Ground-space overlaps and the gap of an isotropic spin-½ ladder with an exact ground state

On an infinite chain with the rung singlet |s⟩ and the rung triplets |+⟩, |0⟩, |−⟩, Ω has amplitudes ⋯A(s₁)A(s₂)⋯, where
A(s) = [[3,0], [0,3]]
A(+) = [[0,2], [0,0]]
A(0) = [[1,0], [0,−1]]
A(−) = [[0,0], [−1,0]]
In H = Σhᵢ, each h projects 2 adjacent sites on the kernel of their density matrix in Ω. Bound the bulk gap Δ.

All bounds are rounded outwards (lower ones down, upper ones up). Percentages come from the printed bounds.

The entries of A(s₁)A(s₂) give the 2-site states that occur in Ω:
(1,1): 9|ss⟩ + 3|s0⟩ − 2|+−⟩ + 3|0s⟩ + |00⟩
(1,2): 6|s+⟩ + 6|+s⟩ − 2|+0⟩ + 2|0+⟩
(2,1): −3|s−⟩ + |0−⟩ − 3|−s⟩ − |−0⟩
(2,2): 9|ss⟩ − 3|s0⟩ − 3|0s⟩ + |00⟩ − 2|−+⟩
They span 4 of 16 dimensions. Products of length 1 span all 2×2 matrices and 2 sites have exactly 4 zero-energy states. So on any longer stretch those differ only by their end indices, and Ω is the infinite chain's only one.

Lower bounds. Let εₘ be the least nonzero level of m consecutive terms with open ends. Terms more than 1 apart commute, so their products are ≥ 0, and ‖h‖ ≤ 1. Squaring the block and adding its translates, as Knabe did, then gives Δ ≥ (mεₘ − 1)/(m − 1), which no length below makes positive. Gosset and Mozgunov's weights j(m + 1 − j) on the terms give (35/32)(ε₅ − 1/7) at m = 5. A semidefinite program also finds a γ for which H² − γH splits into positive m-term pieces and positive distant products, so Δ ≥ γ.
m | largest matrix | εₘ ≥ | Gosset–Mozgunov | unknowns in the program | γ | seconds
2 | 20 | 17/35 | none | 24 | 0.0234 | 0.05
3 | 70 | 0.2913 | none | 425 | 0.0414 | 0.3
4 | 252 | 0.2020 | 1/420 | 6312 | 0.0520 | 48
5 | 924 | 0.1550 | 0.0132 | – | not run | 2

The transfer map E(X) = ΣA(s)XA(s)ᵀ is [[10,4], [1,10]] on X₁₁,X₂₂ and 8 on X₁₂ (likewise transposed). From (x − 8)³(x − 12) = 0 its top eigenvalue is λ = 12, with left eigenvector L = diag(1, 2) and right R = diag(2, 1). The next in modulus is 8, so the correlation length is 2.47.

Inner products of n-site ground states are entries of Eⁿ, here block by block:
E²: [[104,80], [20,104]]; 64
E³: [[1120,1216], [304,1120]]; 512
E⁴: [[12416,16640], [4160,12416]]; 4096
They fix δ = ‖G_XY G_YZ − G_XYZ‖, where G projects on the zero-energy states of adjacent stretches X, Y, Z. Following Fannes, Nachtergaele and Werner, cover the chain by blocks XY of m terms, s = |X| = |Z| sites apart. Each is at least εₘ(1 − G), and those projectors add up to an operator with gap at least 1 − 2δ. Averaging over the s placements gives Δ ≥ (s/m)εₘ(1 − 2δ):
2+1+2 sites: δ ≤ 0.651, no bound
2+2+2 sites: δ ≤ 0.451, Δ ≥ (2/3)·0.2913·0.098 ≥ 0.0190
3+2+3 sites: δ ≤ 0.488, Δ ≥ (3/4)·0.2020·0.024 ≥ 0.00363
3+3+3 sites: δ ≤ 0.342, Δ ≥ (3/5)·0.1550·0.316 ≥ 0.0293
Nachtergaele's martingale method instead sorts an excitation by the leftmost site Z at which it leaves the ground space. If YZ has n sites and m terms, X is infinite and δ√n < 1, then Δ ≥ εₘ(1 − δ√n)²/m:
∞+2+1 sites: δ ≤ 0.386, δ√3 ≤ 0.669, Δ ≥ 17/35·0.331²/2 ≥ 0.0266
∞+3+1 sites: δ ≤ 0.263, δ√4 ≤ 0.526, Δ ≥ 0.2913·0.474²/3 ≥ 0.0218
∞+4+1 sites: δ ≤ 0.18, δ√5 ≤ 0.403, Δ ≥ 0.2020·0.597²/4 ≥ 0.0179
∞+5+1 sites: δ ≤ 0.123, δ√6 ≤ 0.302, Δ ≥ 0.1550·0.698²/5 ≥ 0.0151

One site has density matrix [[9,0,0,0], [0,1,0,0], [0,0,1,0], [0,0,0,1]]/12. A single mode Σₓe^(ikx)(Oₓ − ⟨O⟩)Ω is orthogonal to Ω, so Δ is at most its energy f/S, where f and S are the Fourier sums over all x of ⟨O₀†HOₓ⟩ and of the connected Cₓ = ⟨O₀†Oₓ⟩. Leaving out each O that repeats a bound:
O | ⟨O⟩ | C₀, C₁, C₂ | f | k | S | Δ ≤
Sᶻ | 0 | 1/6, −1/36, −1/54 | 361/1890 − (361/1890) cos k | π/3 | 5/28 | 361/675
|s⟩⟨s| | 3/4 | 3/16, 0, 0 | 69/280 − (9/70) cos k | 0 | 3/16 | 22/35
|s⟩⟨+| | 0 | 1/12, 1/16, 1/24 | 23/840 + (3/280) cos k | 0 | 11/24 | 32/385
|+⟩⟨s| | 0 | 3/4, 1/16, 1/24 | 823/840 − (311/840) cos k | 0 | 9/8 | 512/945
|+⟩⟨+| | 1/12 | 11/144, −1/144, −1/216 | 361/3780 − (5/72) cos k | 0 | 5/144 | 394/525
|+⟩⟨0| | 0 | 1/12, −1/144, −1/216 | 823/7560 − (529/7560) cos k | π/3 | 29/336 | 0.856
|+⟩⟨−| | 0 | 1/12, 0, 0 | 11/90 − (2/45) cos k | 0 | 1/12 | 14/15
|0⟩⟨0| | 1/12 | 11/144, 0, 0 | 823/7560 − (83/1890) cos k | 0 | 11/144 | 0.851
Optimizing a plane wave of one tensor that replaces the A's on 1, 2, 3, 4 sites (12, 48, 192, 768 parameters, 4 s) gives Δ ≤ 0.0756, 0.0745, 0.0738, 0.0734 at k = 0.

So 0.0520 ≤ Δ ≤ 0.0734, a width of 29% of the upper bound. Overlapping blocks reach 40% of the upper bound, and the martingale method 36%.